Ground-state positivity for the XY model on a graph of six sites and six bonds

Each site has a spin ½ with Pauli matrices X, Y, Z, and a string is a product of these. Without a trial state, bound ⟨O⟩ from below in every ground state, for
  (a) H = −X₁X₂ − X₂X₃ − X₃X₄ − X₄X₅ − X₄X₆ − X₅X₆ − 2Y₁Y₂ − 2Y₂Y₃ − 2Y₃Y₄ − 2Y₄Y₅ − 2Y₄Y₆ − 2Y₅Y₆
    O = X₁X₂
  (b) H = 4X₁X₂ + X₂X₃ + X₃X₄ + 4X₄X₅ + 4X₄X₆ + X₅X₆ + 2Y₁Y₂ + 2Y₂Y₃ + 2Y₃Y₄ + 2Y₄Y₅ + 2Y₄Y₆ + 2Y₅Y₆
    O = −X₂X₃
  (c) H = −X₁X₂ + 2X₂X₃ + 2X₃X₄ − X₄X₅ − X₄X₆ + 2X₅X₆ + 2Y₁Y₂ − 2Y₂Y₃ − 2Y₃Y₄ + 2Y₄Y₅ + 2Y₄Y₆ + 2Y₅Y₆
    O = X₁X₂
  (d) H = −3X₁X₂ − X₂X₃ − X₃X₄ − 3X₄X₅ − 3X₄X₆ − X₅X₆ + Y₁Y₂ − 3Y₂Y₃ + Y₃Y₄ − 3Y₄Y₅ − 3Y₄Y₆ + Y₅Y₆
    O = −Y₁Y₂

Lower bounds are rounded down. Percentages come from the rounded numbers as printed.

(a) No operator A can lower a ground state's energy E₀, so ⟨A†[H, A]⟩ = ⟨A†(H − E₀)A⟩ ≥ 0. Write Re for the Hermitian part. Squares have nonnegative means in any state. Take
  A₁ = 7Y₁ + 3iZ₁X₂
    [H, A₁] = −14iZ₁X₂ − 6Y₁ − 12Z₁Z₂Y₃
    Re(A₁†[H, A₁]) = −84 + 116X₁X₂ + 36Y₂Y₃
  A₂ = 9 − 10Y₂Y₃ − 5iX₁Z₂Y₃
    A₂†A₂ = 206 − 180Y₂Y₃ − 100X₁X₂
Let W = 5Re(A₁†[H, A₁]) + A₂†A₂, and compare it with O term by term:
operator | coefficient in W | in 480·O
X₁X₂ | 5·116 − 100 = 480 | 480
Y₂Y₃ | 5·36 − 180 = 0 | 0
1 | 5·(−84) + 206 = −214 | 0
So 480·O = W + 214. As ⟨W⟩ ≥ 0, ⟨O⟩ ≥ 107/240 ≥ 0.4458.

Numerically (uncertified) the mean is 0.551, of which the bound proves 81%.

(b) A commutator with H has mean 0 in any eigenstate. Take
  A₁ = 4Y₁Y₂ − iY₁Z₂X₃
    [H, A₁] = 8iY₁Z₂X₃ − 2Y₁Y₂ + 4X₂X₃ − 4Y₁Z₂Z₃Y₄
    Re(A₁†[H, A₁]) = −16 − 34X₂X₃ − 4Y₁Y₂ − 4Y₃Y₄
  A₂ = 6X₂X₃ − 2Y₃Y₄ + 4iY₁Z₂X₃ + 3iX₂Z₃Y₄
    A₂†A₂ = 65 + 48Y₁Y₂ + 36Y₃Y₄ − 16Y₁Z₂Z₃Y₄ + 12X₂X₃ + 24Y₁Y₂Y₃Y₄
  i[H, Y₁Z₂X₃]/2 = Y₁Y₂ − 2X₂X₃ + 2Y₁Z₂Z₃Y₄, whose mean is 0
Let W = 14Re(A₁†[H, A₁]) + A₂†A₂ + 8(i[H, Y₁Z₂X₃]/2):
operator | in W | in 480·O
X₂X₃ | 14·(−34) + 12 + 8·(−2) = −480 | −480
Y₁Y₂ | 14·(−4) + 48 + 8 = 0 | 0
Y₃Y₄ | 14·(−4) + 36 = −20 | 0
Y₁Z₂Z₃Y₄ | −16 + 8·2 = 0 | 0
Y₁Y₂Y₃Y₄ | 24 | 0
1 | 14·(−16) + 65 = −159 | 0
So 480·O = W + 159 + 20Y₃Y₄ − 24Y₁Y₂Y₃Y₄. As ⟨W⟩ ≥ 0 and no string's mean exceeds 1 in size, ⟨O⟩ ≥ (159 − 20 − 24)/480 = 23/96 ≥ 0.2395.

Numerically the mean is 0.396, of which the bound proves 60%.

(c) Take
  A₁ = 7Y₁ + 3iZ₁X₂
    [H, A₁] = −14iZ₁X₂ − 6Y₁ − 12Z₁Z₂Y₃
    Re(A₁†[H, A₁]) = −84 + 116X₁X₂ + 36Y₂Y₃
  A₂ = 9X₁X₂ − 5Y₂Y₃ − 10iX₁Z₂Y₃
    A₂†A₂ = 206 − 180Y₂Y₃ − 100X₁X₂
Let W = 5Re(A₁†[H, A₁]) + A₂†A₂:
operator | in W | in 480·O
X₁X₂ | 5·116 − 100 = 480 | 480
Y₂Y₃ | 5·36 − 180 = 0 | 0
1 | 5·(−84) + 206 = −214 | 0
So 480·O = W + 214. Thus ⟨O⟩ ≥ 107/240 ≥ 0.4458.

Numerically the mean is 0.832, of which the bound proves 54%.

(d) Take
  A₁ = 4X₁ + 3iZ₁Y₂
    [H, A₁] = 6Z₁Z₂X₃ − 8iZ₁Y₂ − 6X₁
    Re(A₁†[H, A₁]) = −48 + 18X₂X₃ − 50Y₁Y₂
  A₂ = 3Z₁ − 2iX₁Y₂ − 2Z₁X₂X₃
    A₂†A₂ = 17 + 12Y₁Y₂ − 12X₂X₃
Let W = 2Re(A₁†[H, A₁]) + 3A₂†A₂:
operator | in W | in 64·O
Y₁Y₂ | 2·(−50) + 3·12 = −64 | −64
X₂X₃ | 2·18 + 3·(−12) = 0 | 0
1 | 2·(−48) + 3·17 = −45 | 0
So 64·O = W + 45. Thus ⟨O⟩ ≥ 45/64 ≥ 0.7031.

Numerically the mean is 0.771, of which the bound proves 91%.